Lowest energy at 4 flux quanta per cell in a hexagonal lattice with plane group p6mm

A spinless charge in the infinite plane has H = (−i∇ − A)² + V, with

V = −0.3 C₁ + 0.3 C₂ + 0.2 C₃
C₁ = cos(2x − y) + cos(x − 2y) + cos(x + y)
C₂ = cos 2x + cos 2y + cos(2x − 2y)
C₃ = cos(3x − 2y) + cos(3x − y) + cos(2x − 3y) + cos(2x + y) + cos(x − 3y) + cos(x + 2y)

The coordinates are the phases bᵢ·r of the cell's reciprocal basis, so ∇² = ∂x² + ∂x∂y + ∂y², with energies in units of ħ²b₁²/2m. Reciprocal vectors G = (h, j) have integer entries, and |G|² = h² + hj + j². Lengths are in units of 1/b₁. The field B = curl A is uniform, and B times the cell's area is 2π × 4. Bound the bottom E₀ of the spectrum.

Bounds are rounded outwards (lower ones down, upper ones up) unless marked ≈, and the factors exp(−X/2) and √(1 − exp(−X)) below are rounded up. Percentages come from the printed numbers.

The cell's area is 4π²/√0.75, so B ≈ 0.5513289, and without V the Landau levels are (2n + 1)B. Term by term V ≥ −(0.3×3 + 0.3×3 + 0.2×6) = −3, and subdividing the cell proves V ≥ v = −1.96. Hence E₀ ≥ B + v ≥ −1.409. By the diamagnetic inequality, E₀ is also at least its value with no field, which plane waves put above −0.116. To mix the two, let K = (−i∇ − A)² ≥ B and write H = 0.4K + (0.6K + V). The bracket is at least the bottom of −0.6∇² + V, which plane waves put above −0.232. So E₀ ≥ 0.4B − 0.232 ≥ −0.012, better than either.

Let P project on the lowest Landau level. It turns a wave exp(iG·r) into exp(−X/2) times a unitary, with X = |G|²/2B. These are the waves of V and V²:

wave | G² | sum of coefficients' sizes ≤ | X | exp(−X/2) ≤
C₁ | 3 | 3 | 2.72 | 0.257
C₂ | 4 | 3 | 3.628 | 0.164
C₃ | 7 | 6 | 6.35 | 0.042
C₄ = cos x + cos y + cos(x − y) | 1 | 3 | 0.907 | 0.636
C₅ = cos 3x + cos 3y + cos(3x − 3y) | 9 | 3 | 8.16 | 0.017
C₆ = cos(4x − 2y) + cos(2x − 4y) + cos(2x + 2y) | 12 | 3 | 10.9 | 0.005
C₇ = cos(4x − 3y) + cos(4x − y) + cos(3x − 4y) + cos(3x + y) + cos(x − 4y) + cos(x + 3y) | 13 | 6 | 11.8 | 0.003
C₈ = cos 4x + cos 4y + cos(4x − 4y) | 16 | 3 | 14.5 | 0.001
C₁₀ = cos(5x − 4y) + cos(5x − y) + cos(4x − 5y) + cos(4x + y) + cos(x − 5y) + cos(x + 4y) | 21 | 6 | 19.0 | 0.001
C₁₁ = cos 5x + cos 5y + cos(5x − 5y) | 25 | 3 | 22.7 | 0.001
C₁₂ = cos(6x − 3y) + cos(3x − 6y) + cos(3x + 3y) | 27 | 3 | 24.5 | 0.001
C₁₃ = cos(6x − 4y) + cos(6x − 2y) + cos(4x − 6y) + cos(4x + 2y) + cos(2x − 6y) + cos(2x + 4y) | 28 | 6 | 25.4 | 0.001

So ‖PVP‖ ≤ 0.9×0.257 + 0.9×0.164 + 1.2×0.042 = 0.4293. Each wave leaks out of the level with amplitude √(1 − exp(−X)), so the squared coupling to higher levels is at most (0.9×0.967 + 0.9×0.987 + 1.2×1)² ≤ 8.754. It's also at most ‖PV²P‖, and
V² = 0.39 + 0.25 C₁ − 0.03 C₂ − 0.11 C₃ − 0.14 C₄ + 0.21 C₅ + 0.175 C₆ − 0.09 C₇ − 0.035 C₈ + 0.1 C₁₀ + 0.04 C₁₁ + 0.04 C₁₂ + 0.02 C₁₃
makes that at most 0.39 + 0.75×0.257 + 0.09×0.164 + 0.66×0.042 + 0.42×0.636 + 0.63×0.017 + 0.525×0.005 + 0.54×0.003 + 0.105×0.001 + 0.6×0.001 + 0.12×0.001 + 0.12×0.001 + 0.12×0.001 ≤ 0.909. The two blocks of H are at least B − 0.4293 ≥ 0.1220 and 3B + v ≥ −0.3061. The 2×2 matrix with that diagonal and squared coupling 0.909 gives E₀ ≥ −1.070, which is no improvement. From above, the level's Gaussian state damps each wave by exp(−X). Centred at (2/3, 4/3)π, where C₁ ≈ 3.00, C₂ ≈ −1.50 and C₃ ≈ −3.00, it gives E₀ ≤ 0.480.

The unitaries for (1, 0) and (0, 1) commute up to exp(±2πi × 1/4), so they reduce to 4×4 clock and shift matrices, times phases exp(iθ₁) and exp(iθ₂). Now let P keep N levels. At each θ, Ritz's method gives an upper bound. Any E < (2N + 1)B + v is a lower one if no eigenvalue falls below it on subtracting [PV²P − (PVP)²]/[(2N + 1)B + v − E] (Schur). The best state's energy is stationary in θ, so a grid of half-spacing δ misses it by at most ½Σ|V(G)|(|h| + |j|)²δ² ≈ 16.9δ², an allowance that the lower bounds include.

N | (2N + 1)B + v | E₀ ≥ | E₀ ≤ | width/(B − E₀) | allowance for θ | time
1 | −0.31 | −0.819 | 0.405 | 408% | 0.032 | 0.3 s
2 | 0.80 | −0.165 | 0.365 | 177% | 0.0036 | 2.1 s
4 | 3.00 | 0.193 | 0.292 | 33% | 0.0036 | 2.9 s
8 | 7.41 | 0.246 | 0.263 | 5.7% | 0.00040 | 8.0 s
20 | 20.64 | 0.251357 | 0.251438 | 0.027% | 4.4×10⁻⁵ | 31 s

So 0.251357 ≤ E₀ ≤ 0.251438, and the lattice lowers the energy by between 0.299890 and 0.299972. At other fields:

flux quanta | B | E₀ | B − E₀
0 | 0 | [−0.116, −0.115] | [0.115, 0.116]
2 | 0.2757 | [0.067, 0.083] | [0.192, 0.209]
4 | 0.5513289 | [0.251357, 0.251438] | [0.299890, 0.299972]
8 | 1.1027 | [0.568, 0.570] | [0.532, 0.535]